Sums of squares for the quantum East model

Each site n ∈ ℤ has a spin ½, with Pauli matrices Xₙ, Yₙ, Zₙ, and

H = Σₙ [−Xₙ + ZₙXₙ₊₁ − 0.5 Zₙ].

Bound the ground-state energy per site, e, by writing H as a constant plus squares.

Bounds are rounded outwards (lower ones down, upper ones up), but values after ≈ are rounded to the nearest. Gaps come from the printed numbers.

Term by term, e ≥ −2.5. Anticommuting terms do better, with a term shared among its translates where that helps: (−X₁ − 0.5Z₁)² = 1.25 and (0.5Z₁X₂ + 0.5Z₂X₃)² = 0.5, so e ≥ −√1.25 − √0.5 ≥ −1.826.

A square A†A has a nonnegative mean, and a Pauli string's lies in [−1, 1]. Write ≃ for equality once summed over translates.
A = 8 − 2Z₁ − 7X₂ + 3Z₁X₂ + 4Z₂X₃ + Z₁Z₂X₃ has A†A = 143 − 66Z₁ − 124X₂ + 76Z₁X₂ + 60Z₂X₃ ≃ 143 − 124X₁ − 66Z₁ + 136Z₁X₂.
The summand of H is then ≃ (1/136) A†A − 143/136 − (3/34) X₁ − (1/68) Z₁, so e ≥ −143/136 − 3/34 − 1/68 = −157/136 ≈ −1.1544.

A better choice:
B = 5 + 6iY₁ − 8Z₁ − 5X₂ − 6iY₁X₂ + 8Z₁X₂ has B†B = 250 − 192X₁ − 160Z₁ − 250X₂ + 192X₁X₂ + 160Z₁X₂ ≃ 250 − 442X₁ − 160Z₁ + 192X₁X₂ + 160Z₁X₂.
C = 11 − 3iY₂ − 7X₃ + 2iY₁X₂ − 4iY₂X₃ + 8Z₂X₃ + 4Z₃X₄ has C†C = 279 − 64X₂ − 112Z₂ − 130X₃ − 48X₂X₃ + 176Z₂X₃ + 88Z₃X₄ − 32Y₁Y₂X₃ + 32Y₂Y₃X₄ ≃ 279 − 194X₁ − 112Z₁ − 48X₁X₂ + 264Z₁X₂.
The summand of H is then ≃ 0.00082 B†B + 0.00328 C†C − 1.12012 − 0.00124 X₁ − 0.00144 Z₁ + 0.00288 Z₁X₂, so e ≥ −1.12012 − 0.00124 − 0.00144 − 0.00288 = −1.12568.

Matrix-product states of bond dimension χ give e ≤ −1.117414 (χ = 2), −1.117478 (χ = 4) and −1.117479 (χ = 8 to 32). From its unrounded means, the best has ⟨B†B⟩ = 1.34 and ⟨C†C⟩ = 1.003. With their weights these contribute 0.00110 + 0.00329 = 0.00439 to its excess of about 0.00820 over −1.12568, and the leftover strings the rest. The best product state found has −1.090592, which puts the correlation energy at about 0.026887. Gaps to −1.117479 below are fractions of that.

A semidefinite program finds the best squares built from all strings, of limited length, in a window of sites, with leftover terms of H bounded by their size:

most factors | most sites spanned | window | strings | e ≥ | gap | time
1 | 1 | 4 | 13 | −1.25001 | 493% | 0.01 s
1 | 1 | 12 | 37 | −1.25001 | 493% | 0.02 s
2 | 2 | 4 | 40 | −1.11769 | 0.78% | 0.03 s
2 | 2 | 10 | 112 | −1.117532 | 0.20% | 0.3 s
2 | 3 | 6 | 100 | −1.117488 | 0.033% | 0.2 s
3 | 3 | 4 | 112 | −1.117540 | 0.23% | 0.2 s
3 | 3 | 6 | 208 | −1.117482 | 0.011% | 3 s

So −1.117482 ≤ e ≤ −1.117479. The lower bound comes from the row (3, 3, 6), by a separate certificate that is not printed.

uncertified mean | best row's optimum | trial state
Xₙ | 0.896 | 0.896
ZₙXₙ₊₁ | −0.402 | −0.402
Zₙ | −0.362 | −0.362
XₙXₙ₊₁ | 0.802 | 0.802